The fourth S° level of three bosons on a centre of charge 10, by projecting the repulsion

Three identical spinless bosons of unit mass and charge −1 move around a fixed charge Z = 10. In the continuum and in atomic units, H = Σᵢ(pᵢ²/2 − 10/rᵢ) + Σᵢ<ⱼ 1/rᵢⱼ. The sector S° has L = 0 and odd parity, with multiplets at E₁ ≤ E₂ ≤ …. Enclose E₄.

Bounds and ranges are rounded outwards (lower ends down, upper ends up), with levels without repulsion and the blocks' levels rounded down. The shares kept and each step's gap come from the printed numbers.

Without repulsion the orbitals lie at −50/n², and S° begins with 2p3p4p and 2p3d4d at −21.1806; 2p3p5p and 2p3d5d at −20.0556; 2p3p6p and 2p3d6d at −19.4445. So E₄ ≥ −20.0556. As Z → ∞ the fourth level becomes 96.5% 2p3d5d and 3.5% 2p3p5p. The hydrogenic Slater integrals of 2p3d5d, in units of Z, are F⁰ = 207677/1953125, F² = 14502/390625, G¹ = 0.03737, G³ = 0.02180 for 2p3d; F⁰ = 0.03881, F² = 0.006179, G¹ = 0.005496, G³ = 0.003455 for 2p5d; F⁰ = 0.03545, F² = 0.008320, F⁴ = 0.004077, G⁰ = 0.001784, G² = 0.002837, G⁴ = 0.002446 for 3d5d.

For a projector P on pair functions, Cauchy–Schwarz gives 1/r₁₂ ≥ P(P r₁₂ P)⁻¹P (Bazley). With a single function this replaces ⟨1/r₁₂⟩ by 1/⟨r₁₂⟩. At Z = 10 the three pairs of 2p3d5d S° are:
pair | number | ⟨1/r₁₂⟩ | ⟨r₁₂⟩ | share kept
2p3d D° | 1 | F⁰ − F²/5 − G¹/5 + 3G³/35 = 0.9330 | 1.215 | 88%
2p5d D° | 1 | F⁰ − F²/5 − G¹/5 + 3G³/35 = 0.3677 | 3.499 | 78%
3d5d Pᵉ | 1 | F⁰ + F²/7 − 4F⁴/21 − G⁰ − G²/7 + 4G⁴/21 = 0.3414 | 3.603 | 81%
Summed over pairs, that keeps 1.39 of a repulsion of 1.64. With 2p3p5p mixed in, the first-order repulsion is 0.16493Z = 1.65.

Let P cover all pairs from 2p–5p, 3d–5d, so that a boson outside this set feels no repulsion. Lower all omitted orbitals of each l to the first of them, written for instance ≥4f (Fox). This comparison Hamiltonian splits into blocks. The inner block, with all three in the set, has 16 states, starting at −19.5997, −19.3767, −18.7292 and −18.5598. The others have infinitely degenerate levels. Here are the lowest few, one for each symmetry of the core, which is named by its largest component:
2p + ≥4f, ≥4f: −12.5000 − 50/16 − 50/16 ≥ −18.7500
2p3p Pᵉ + ≥6p: −17.2994 − 50/36 ≥ −18.6883
2p3d D° + ≥6d: −17.1932 − 50/36 ≥ −18.5821
3d4d Fᵉ + ≥4f: −8.2538 − 50/16 ≥ −11.3788
The first undercuts −18.5598, so E₄ ≥ −18.7500.

Next we add hydrogenic shells or compact orbitals r^(l+j) exp(−6r), j = 0, 1, …, whose one-boson levels are also replaced by lower bounds. Compact (1,1) means one s and one p in all. At each step E₄ lies above the lesser of the two block columns, and below full CI in the same orbitals, all verified in interval arithmetic. Gaps are relative to 1.5661, the best CI energy's rise above −20.0556, and times leave out the integrals and the other moves.
step | added | states | inner block's fourth level | lowest other block | CI | gap | seconds | other moves tried, and their gaps
1 | 2p–5p, 3d–5d | 16 | −18.5598 | 2p + ≥4f, ≥4f at −18.7500 | −18.3480 | 26% | 0.04 | –
2 | 6p, 6d, 4f | 46 | −18.5551 | Pᵉ + ≥7p at −18.3166 | −18.4727 | 5.3% | 0.02 | compact (1,1): 26%
3 | 7p, 7d | 90 | −18.5511 | Pᵉ + ≥8p at −18.0756 | −18.4779 | 4.7% | 0.04 | compact (1,1): 5.1%
4 | 8p, 8d | 155 | −18.5488 | Pᵉ + ≥9p at −17.9105 | −18.4799 | 4.4% | 0.06 | compact (1,1): 4.5%
5 | compact (1,1) | 191 | −18.5461 | Pᵉ + ≥9p at −17.8976 | −18.4801 | 4.2% | 0.06 | 9p, 9d: 4.2%
6 | compact (2,2,1) | 294 | −18.5247 | Pᵉ + ≥9p at −17.8845 | −18.4827 | 2.7% | 0.1 | 9p, 9d: 4.1%
7 | compact (3,3,2,1) | 466 | −18.5044 | Pᵉ + ≥9p at −17.8828 | −18.4862 | 1.2% | 0.1 | 9p, 9d: 2.6%; 5f: 2.5%
8 | compact (5,4,3,2) | 703 | −18.5006 | Pᵉ + ≥9p at −17.8816 | −18.4879 | 0.81% | 0.1 | 9p, 9d: 1.1%; 5f: 0.86%
9 | compact (7,6,5,4,3) | 1635 | −18.4941 | Pᵉ + ≥9p at −17.8812 | −18.4890 | 0.33% | 0.2 | 9p, 9d: 0.79%; 5f: 0.47%
10 | 5f | 1801 | −18.4911 | Pᵉ + ≥9p at −17.8812 | −18.4894 | 0.11% | 0.3 | 9p, 9d: 0.33%
11 | 9p, 9d | 2190 | −18.4911 | Pᵉ + ≥10p at −17.7639 | −18.4895 | 0.10% | 0.3 | –
12 | 10p, 10d | 2635 | −18.4911 | Pᵉ + ≥11p at −17.6772 | −18.4895 | 0.10% | 0.4 | –
Step 2 moves the limiting block's ≥4f to ≥5f for two bosons, worth 50(1/16 − 1/25 + 1/16 − 1/25) = 2.25, and the bound, now set by the inner block, gains 0.1949. Thus −18.4911 ≤ E₄ ≤ −18.4895, from step 12.

These diagnostics are uncertified, and use unrounded values. The last CI state's repulsion of 1.48 comes mainly from the pair symmetries below. The fourth column is the share that the projection misses in each step's own CI state. The last is how far the fourth inner level, whichever state that then is, falls if this symmetry's repulsion is dropped.
symmetry | pairs | repulsion | missed at steps 1–12 | fall
D° | 1.93 | 1.15 | 11%, 5.0%, 4.6%, 4.4%, 4.2%, 2.0%, 0.46%, 0.34%, 0.095%, 0.060%, 0.060%, 0.060% | 0.720
Pᵉ | 1.07 | 0.331 | 16%, 4.6%, 4.2%, 4.0%, 3.7%, 3.2%, 2.2%, 1.9%, 1.0%, 0.16%, 0.16%, 0.16% | 0.953
In all 0.0012 is missed, 56% of it in D° pairs, against a last gap of 0.0016. Traces aside, the CI state (in brackets, the inner block's) has 1.073 (1.073) p and 1.926 (1.926) d bosons, and in unscreened orbitals it includes 76% (76%) 2p3d5d, 15% (15%) 2p3d6d, 4.2% (4.2%) 2p3d4d and 2.3% (2.3%) 2p3p5p.

Only a core of unnatural parity couples with a free boson to S°. The S° continuum starts at the lowest Pᵉ level of two bosons, which a separate calculation puts in [−17.2637, −17.2636]. So E₄ is bound by 1.2258 to 1.2275. Step 12's other eigenvalues put E₁ in [−19.5329, −19.5324], E₂ in [−19.2867, −19.2843] and E₃ in [−18.6688, −18.6683]. With the inner block's next level in place of its fourth, the lower bound on E₅ first clears −18.4895 at step 2, with −18.3166, and reaches −18.2210 at step 11, which proves E₅ − E₄ ≥ 0.2685.

Beyond first order, Δ = E₄ + (361/1800)Z² − 0.16493Z lies in [−0.0849, −0.0832]. Projection and CI at other charges give:
Z = 6 (2p–8p, 3d–8d, 4f–5f + 25 compact): E₄ in [−6.31633, −6.31546], Δ in [−0.08591, −0.08504]
Z = 18 (2p–9p, 3d–9d, 4f–5f + 25 compact): E₄ in [−62.0971, −62.0937], Δ in [−0.0859, −0.0824]